One electron in BeH₂⁵⁺, with neighbouring nuclei 0.5 bohr apart

Nuclei of charges 4, 1 and 1 are fixed with the last two 0.5 bohr from the first, at 120°. In atomic units and in the continuum, an electron has h = −∇²/2 − Σ Zₖ/rₖ. Bound its lowest level E.

Final and intermediate bounds are rounded outwards (lower ones down, upper ones up), with their coefficients and those of P rounded in the safe direction and distances between nuclei down. Gaps come from the printed bounds.

1. The united atom. With kinetic shares 2/3, 1/6, 1/6, h is an average of atoms of charge 6, so E ≥ −6²/2 = −18.

2. One function on each nucleus. With K = (κ² − ∇²)/2, each 1/rₖ is K/κ on e^(−κrₖ) and at most K/(2κ) on its K-orthogonal complement (Coulomb Sturmians). In K's inner product their normalized overlap is S = (1 + κd)e^(−κd) at distance d. So h's nth level is at least −κ²/2 if Σ Zₖ + λₙ ≤ 2κ, where λₙ is the nth largest eigenvalue of SₖₗZₗ.
At κ = 5.12, S is at most 0.2753 (d = 0.5) and 0.0645 (d = 0.5√3), and λ₁ is at most the largest row sum with the weights 1, 0.35, 0.35:
nucleus 1: 4 + 0.7·0.2753 ≤ 4.193
nuclei 2 and 3: 1 + (4·0.2753 + 0.35·0.0645)/0.35 ≤ 4.211
As 6 + 4.211 ≤ 2·5.12, E ≥ −5.12²/2 ≥ −13.11.

3. Sharing between pairs of nuclei. Take a charge 1 from each end of 1–2, 1–3, and share the kinetic energy in proportion to charge. That makes h an average of diatomics h′ with charges 3 and 3, and of atoms of charge 6 with weight 1/3. Let R be a diatomic's length, and r₁ and r₂ the distances to its ends. Put ξ = (r₁ + r₂)/R, η = (r₂ − r₁)/R, x = η² and ψ = (ξ + c)^σ·e^(−pξ)P(x), with σ = 6R/(2p) − 1. Then h′ψ/ψ + 2p²/R² = (GP/P − f)/(2r₁r₂), where y = 1/(ξ + c),
f = σ[2pc + σ + 1 − 2(p(c² − 1) + cσ)y + (σ − 1)(c² − 1)y²] and GP = (1 − x)(p²P − 2P′ − 4xP″) + 4xP′.
By Barta's inequality, P > 0 and GP ≥ P·max f prove that h′ is at least −2p²/R². P comes from the power series, and a polynomial is nonnegative on [0, 1] if its coefficients' running sums are.
R = 0.5, p = 1.19: σ = 3/2.38 − 1 ≈ 0.26050, and c = 0.9 gives f ≤ 0.887 − 0.004y + 0.037y² ≤ 0.896 for 0 < y ≤ 1/1.9. P = 1 + 0.26x + 0.02x² has GP − 0.896P = 0.0001 + 0.039126x + 0.042216x² − 0.028322x³, with running sums 0.0001, 0.039226, 0.081442, 0.05312. So h′ ≥ −2·1.19²/0.5² ≥ −11.33.
Hence E ≥ −(1/3)·18 − (2/3)·11.33 = −2033/150 ≥ −13.56.

4. A trial state. Put e^(−s) at nucleus 1, with s = 4.2r. Its kinetic energy is (1/2)·4.2², and its potential is 4.2·v(s), with v = 1/s − (1/s + 1)e^(−2s).
Charge 4 at the centre: v = 1.
Charge 2 at distance 0.5: s = 2.1 and v ≥ 0.45405.
So E ≤ (1/2)·4.2² − 4.2·(4 + 2·0.45405) ≤ −11.79.

Result: −13.11 ≤ E ≤ −11.79. Relative to the trial state's total binding, 11.79, the gaps are 52.7% (united atom), 11.2% (Sturmians) and 15.0% (pairs of nuclei). A Gaussian basis gives −11.88 (uncertified), 1.23 above the lower bound and 0.09 below the upper. The nuclei repel by 8/0.5 + 1/(0.5√3) ≥ 17.15, so the total is at least 4.04, above the −8 of separated nuclei.

Second case. Nuclei of charges 4, 1 and 1 are fixed with the last two 0.8 bohr from the first, at 120°.

1. The united atom. As in the last case.

2. One function on each nucleus.
At κ = 5.02, S is at most 0.0905 (d = 0.8) and 0.0076 (d = 0.8√3), and λ₁ is at most the largest row sum with the weights 1, 0.12, 0.12:
nucleus 1: 4 + 0.24·0.0905 ≤ 4.022
nuclei 2 and 3: 1 + (4·0.0905 + 0.12·0.0076)/0.12 ≤ 4.025
As 6 + 4.025 ≤ 2·5.02, E ≥ −5.02²/2 ≥ −12.61.

3. A ball around each nucleus. For any vector field F, −∇² ≥ div F − F². Take F outward, of size Z(1 − x²) with x = r/a, in disjoint balls of radius a, and zero outside. In a ball that leaves the potential −W, with W ≤ Z²(1 − x²)²/2 + 2Zx/a + Σ Zₖ/(dₖ − ax), summed over the other nuclei at distances dₖ. That sum is convex, so it lies below its chord. The resulting quartic is convex for x ≥ 0.6, and below that x² − x⁴/2 ≥ 0.82x². Outside the balls the attraction is harmonic, so it peaks on a surface, where it's below W. Hence E ≥ −max W.
Nucleus 1, a = 0.52: the chord runs from 2/0.8 = 2.5 to 2/0.28 ≤ 7.143, so
W ≤ 10.5 + 20.03x − 16x² + 8x⁴ ≤ max(10.5 + 0.6·20.03 − 0.36·13.12, 22.53) = 22.53.
Nuclei 2 and 3, a = 0.28: the chord runs from 4/0.8 + 1/1.385 ≤ 5.723 to 4/0.52 + 1/1.105 ≤ 8.598, so
W ≤ 6.223 + 10.02x − x² + x⁴/2 ≤ max(6.223 + 0.6·10.02 − 0.36·0.82, 15.743) ≤ 15.75.
So E ≥ −22.53.

4. A trial state. Put e^(−s) at nucleus 1, with s = 4r. Its kinetic energy is (1/2)·4², and its potential is 4·v(s), with v = 1/s − (1/s + 1)e^(−2s).
Charge 4 at the centre: v = 1.
Charge 2 at distance 0.8: s = 3.2 and v ≥ 0.31031.
So E ≤ (1/2)·4² − 4·(4 + 2·0.31031) ≤ −10.48.

Result: −12.61 ≤ E ≤ −10.48. Relative to the trial state's total binding, 10.48, the gaps are 71.8% (united atom), 20.3% (Sturmians) and 115% (balls). The nuclei repel by 8/0.8 + 1/(0.8√3) ≥ 10.72, so the total is at least −1.89, above the −8 of separated nuclei.

Third case. Nuclei of charges 4, 1 and 1 are fixed with the last two 1.2 bohr from the first, at 120°.

1. The united atom. As in the last case.

2. One function on each nucleus.
At κ = 5.01, S is at most 0.0172 (d = 1.2) and 0.0004 (d = 1.2√3), and λ₁ is at most the largest row sum with the weights 1, 0.023, 0.023:
nucleus 1: 4 + 0.046·0.0172 ≤ 4.001
nuclei 2 and 3: 1 + (4·0.0172 + 0.023·0.0004)/0.023 ≤ 3.992
As 6 + 4.001 ≤ 2·5.01, E ≥ −5.01²/2 ≥ −12.551.

3. A ball around each nucleus.
Nucleus 1, a = 0.78: the chord runs from 2/1.2 ≤ 1.667 to 2/0.42 ≤ 4.762, so
W ≤ 9.667 + 13.36x − 16x² + 8x⁴ ≤ max(9.667 + 13.36²/(4·13.12), 15.027) = 15.027.
Nuclei 2 and 3, a = 0.42: the chord runs from 4/1.2 + 1/2.078 ≤ 3.815 to 4/0.78 + 1/1.658 ≤ 5.732, so
W ≤ 4.315 + 6.679x − x² + x⁴/2 ≤ max(4.315 + 0.6·6.679 − 0.36·0.82, 10.494) = 10.494.
So E ≥ −15.027.

4. A trial state. Put e^(−s) at nucleus 1, with s = 4r. Its kinetic energy is (1/2)·4², and its potential is 4·v(s), with v = 1/s − (1/s + 1)e^(−2s).
Charge 4 at the centre: v = 1.
Charge 2 at distance 1.2: s = 4.8 and v ≥ 0.20825.
So E ≤ (1/2)·4² − 4·(4 + 2·0.20825) = −9.666.

Result: −12.551 ≤ E ≤ −9.666. Relative to the trial state's total binding, 9.666, the gaps are 86.2% (united atom), 29.8% (Sturmians) and 55.5% (balls). The nuclei repel by 8/1.2 + 1/(1.2√3) ≥ 7.147, so the total is at least −5.404, above the −8 of separated nuclei.